Driven two-photon Jaynes–Cummings model with a Kerr term: which of two sectors lies lower

A doublet (σz = ±1, σ₊ = σ₋† = |↑⟩⟨↓|) couples to an untruncated oscillator a. In units of a's quantum,
H = a†a + 1.5σz + 0.2a†²a² + 0.4(a²σ₊ + a†²σ₋) + (σ₊ + σ₋).
E₁ is the lowest energy among the states that H connects to |0,↓⟩ (no quanta), and E₂ the same for |1,↓⟩. Enclose E₂ − E₁.

Bounds are rounded outwards (lower ones down, upper ones up), and pivots are rounded down. Gaps come from the printed numbers.

First sector. a²σ₊ annihilates |0,↓⟩, and σ₊ and a†²σ₋ alternately generate |0,↓⟩, |0,↑⟩, |2,↓⟩, |2,↑⟩, |4,↓⟩, …. In this chain d(n) = ⟨n|H|n⟩ and β(n) = ⟨n−1|H|n⟩², counting sites from 0.
|2j,↓⟩: d(2j) = 2j − 1.5 + 0.2(2j)(2j−1) = 0.8j² + 1.6j − 1.5, β(2j) = 0.16(2j)(2j−1).
|2j,↑⟩: d(2j+1) = 2j + 1.5 + 0.2(2j)(2j−1) = 0.8j² + 1.6j + 1.5, β(2j+1) = 1.
Thus d = −1.5, 1.5, 0.9, 3.9, 4.9, 7.9, 10.5, 13.5, … and β = 0, 1, 0.32, 1, 1.92, 1, 4.8, 1, ….

Second sector. a²σ₊ annihilates |1,↓⟩, and σ₊ and a†²σ₋ alternately generate |1,↓⟩, |1,↑⟩, |3,↓⟩, |3,↑⟩, |5,↓⟩, ….
|2j+1,↓⟩: d(2j) = (2j+1) − 1.5 + 0.2(2j+1)(2j) = 0.8j² + 2.4j − 0.5, β(2j) = 0.16(2j+1)(2j).
|2j+1,↑⟩: d(2j+1) = (2j+1) + 1.5 + 0.2(2j+1)(2j) = 0.8j² + 2.4j + 2.5, β(2j+1) = 1.
Thus d = −0.5, 2.5, 2.7, 5.7, 7.5, 10.5, 13.9, 16.9, … and β = 0, 1, 0.96, 1, 3.2, 1, 6.72, 1, ….

In the first sector, ψ = (20, −6, 1) has Σψ² = 437 and Σdψ² = −600 + 54 + 0.9 = −545.1, and the links subtract 2(120√1 + 6√0.32) ≥ 246.78, so ⟨H⟩ ≤ (−545.1 − 246.78)/437 ≤ −1.812. For any weight q > 0, a link can lower the energy by at most qψ(n)² + (β/q)ψ(n−1)², by a completed square. So H ≥ diag R, with R(n) = d(n) − q(n) − β(n+1)/q(n+1) and q(0) = 0. In the second sector, q(2j) = 2j+1 and q(2j+1) = 5 give, for n ≥ 1,
R(2j) = 0.8j² + 2.4j − 0.5 − (2j+1) − 0.2 = 0.8j² + 0.4j − 1.7,
R(2j+1) = 0.8j² + 2.4j + 2.5 − 5 − 0.16(2j+2) = 0.8j² + 2.08j − 2.82.
Beyond site 3, R(n) ≥ R(4) = 2.3 ≥ x = −0.83, so there the pivots of H − x, eliminated inwards by p(n) = d(n) − x − β(n+1)/p(n+1), are at least q(n). From q(4) = 5, rounding down:
p(3): 6.53 − 3.2/5 → 5.89
p(2): 3.53 − 1/5.89 → 3.36
p(1): 3.33 − 0.96/3.36 → 3.044
p(0): 0.33 − 1/3.044 → 0.001
All are positive, so E₂ ≥ −0.83 > −1.812 ≥ E₁.

Conversely, for E₂, ψ = (50, −16, 5, −1) has Σψ² = 2782 and Σdψ² = −1250 + 640 + 67.5 + 5.7 = −536.8, and the links subtract 2(800√1 + 80√0.96 + 5√1) ≥ 1766.7, so ⟨H⟩ ≤ (−536.8 − 1766.7)/2782 ≤ −0.828. For E₁, q(2j) = 1.25(2j) and q(2j+1) = 5 give
R(2j) = 0.8j² + 1.6j − 1.5 − 1.25(2j) − 0.2 = 0.8j² − 0.9j − 1.7,
R(2j+1) = 0.8j² + 1.6j + 1.5 − 5 − 0.128(2j+1) = 0.8j² + 1.344j − 3.628.
Beyond site 3, R(n) ≥ R(4) = −0.3 ≥ x = −1.815, and from q(4) = 5:
p(3): 5.715 − 1.92/5 → 5.331
p(2): 2.715 − 1/5.331 → 2.527
p(1): 3.315 − 0.32/2.527 → 3.188
p(0): 0.315 − 1/3.188 → 0.001
Hence 0.982 ≤ E₂ − E₁ ≤ −0.828 + 1.815 = 0.987.

With more digits, and the two gaps' sum relative to the splitting of about 0.985:
last site kept | E₁ | E₂ | both gaps/splitting | decided | time
1 | [−1.814, −1.802] | [−0.833, −0.802] | 0.044 | yes | 6 ms
2 | [−1.81383, −1.81298] | [−0.8289, −0.8273] | 0.0025 | yes | 5 ms
3 | [−1.813766, −1.813709] | [−0.82865, −0.82850] | 2.1e-4 | yes | 7 ms
4 | [−1.8137521, −1.8137506] | [−0.8285858, −0.8285837] | 3.7e-6 | yes | 6 ms
So 0.9851648 ≤ E₂ − E₁ ≤ 0.9851684 from the last row, against 1 without the coupling. The last row's upper states have ⟨a†a⟩ ≈ 0.00925 and ⟨σz⟩ ≈ −0.821, against ⟨a†a⟩ ≈ 1.02 and ⟨σz⟩ ≈ −0.806 (uncertified).

With the couplings scaled by λ:
λ | E₂ − E₁
0.25 | [0.999, 1.000]
0.5 | [0.998, 0.999]
0.75 | [0.994, 0.995]
1 | [0.985, 0.986]
1.25 | [0.967, 0.968]
1.5 | [0.940, 0.941]
2 | [0.859, 0.860]